The first gap of a non-separable three-dimensional optical lattice, without searching the zone

An atom in the infinite continuum has H = −(∂x² + 1.5∂y² + 1.5∂z²) + V, of period 2π in each coordinate, with

V = −C₁ − 1.5 C₂ − 1.5 C₃ + 0.2 C₄ − 0.4 C₅
C₁ = cos x
C₂ = cos y
C₃ = cos z
C₄ = cos x cos z
C₅ = cos 2y cos z

All quantities are dimensionless, and Eₙ(k) is the nth Bloch level. Bound Δ = min E₂(k) − max E₁(k).

Bounds are rounded outwards (lower ones down, upper ones up). Percentages and bounds on Δ come from the printed numbers.

First compare with separable potentials. For factors in [−1, 1], a product falls short of 1 by at most the sum of their shortfalls, and is at most the mean of their squares. Both bounds are exact at the origin:

−1 + cos x + cos z ≤ C₄ ≤ 1/2 + (1/4) cos 2x + (1/4) cos 2z
−1 + cos 2y + cos z ≤ C₅ ≤ 1/2 + (1/4) cos 4y + (1/4) cos 2z
V ≥ V₋ = −0.4 − 0.8 cos x − 1.5 cos y − 0.1 cos 4y − 1.3 cos z − 0.1 cos 2z
V ≤ V₊ = 0.5 − cos x + 0.05 cos 2x − 1.5 cos y − 0.4 cos 2y − 1.9 cos z + 0.05 cos 2z

Their bands are sums of one-dimensional bands, whose edges are periodic or antiperiodic levels. Leaving out the constants:

axis | V₋: band 1 starts above | V₋: band 2 starts above | V₊: band 1 ends below
x | −0.262 | 0.554 | −0.337
y | −0.569 | 0.892 | −0.616
z | −0.466 | 0.875 | −0.784

So E₁ ≤ 0.5 − 0.337 − 0.616 − 0.784 = −1.237 and, exciting along x, E₂ ≥ −0.4 + 0.554 − 0.569 − 0.466 = −0.881. That proves Δ ≥ 0.356.

Next put walls at x, y, z = ±π. Every Bloch state is allowed by free (Neumann) walls, and every state within hard (Dirichlet) walls obeys any Bloch condition. So at all k, E₂ is at least the second free level N₂, and E₁ at most the first hard level D₁. The box's states separate by parity. Term by term V ≥ −(1×1 + 1.5×1 + 1.5×1 + 0.2×1 + 0.4×1) = −4.6, and subdividing the cell proves V ≥ v = −4.21.

The factor cosⁿ(x/2) vanishes on the walls, and has ⟨−∂x²⟩ = n²/(8n − 4) and ⟨cos hx⟩ = n!²/[(n − h)!(n + h)!]. The product with n = 2, 2 and 2 has kinetic energy 1/3 + 1/2 + 1/2, and ⟨C₁⟩ = 2/3, ⟨C₂⟩ = 2/3, ⟨C₃⟩ = 2/3, ⟨C₄⟩ = 4/9 and ⟨C₅⟩ = 1/9. So D₁ ≤ −1.288, which with the bound from V₋ gives Δ ≥ 0.407.

N₂ is the least of the second all-even free level and the other parities' lowest ones.

In large bases of sines and cosines, Ritz's method and a Schur complement, with V ≥ −4.21 on the omitted functions, give:

walls | first function | its energy | lowest level | second level
free | 1 | 0 | [−1.493, −1.492] | [0.049, 0.050]
free | sin(z/2) | 1.125 | [−0.068, −0.067] | –
free | sin(y/2) | 1.125 | [0.070, 0.071] | –
free | sin(x/2) | 0.75 | [−0.61671, −0.61670] | –
free | sin(y/2) sin(z/2) | 2.25 | [1.357, 1.358] | –
free | sin(x/2) sin(z/2) | 1.925 | [0.930, 0.931] | –
free | sin(x/2) sin(y/2) | 1.875 | [0.951, 0.952] | –
free | sin(x/2) sin(y/2) sin(z/2) | 3.05 | [2.362, 2.363] | –
hard | cos(x/2) cos(y/2) cos(z/2) | −0.95 | [−1.36324, −1.36323] | –

So N₂ ≥ −0.61671, from the sin(x/2) level, D₁ ≤ −1.36323, and Δ ≥ 0.74652. Conversely, E₂ ≤ −0.61670 at k = (1/2, 0, 0) and E₁ ≥ −1.36324 at (1/2, 1/2, 1/2), so Δ ≤ 0.74654. Reflected in the walls, a box's states are Bloch states, and here the walls lose nothing within the precision. Smaller bases, with at least one function for each level, fall short of that upper bound on Δ as follows.

kinetic energy up to | free functions | N₂ ≥ | D₁ ≤ | Δ ≥ | relative shortfall | time
1 | 9 | −3.12 | −0.94 | −2.18 | 392% | 63 ms
2.5 | 23 | −1.95 | −0.94 | −1.01 | 235% | 0.2 s
5 | 53 | −0.75 | −1.32 | 0.57 | 24% | 56 ms
10 | 134 | −0.6177 | −1.3607 | 0.7430 | 0.47% | 70 ms
20 | 334 | −0.61671 | −1.36317 | 0.74646 | 0.011% | 0.1 s

Moving one pair of walls to 0 and 2π gives N₂ ≥ −1.454 and D₁ ≤ −0.536 for x; N₂ ≥ −1.452 and D₁ ≤ 0.173 for y; N₂ ≥ −1.444 and D₁ ≤ 0.01 for z. Each of these fails to separate the bands.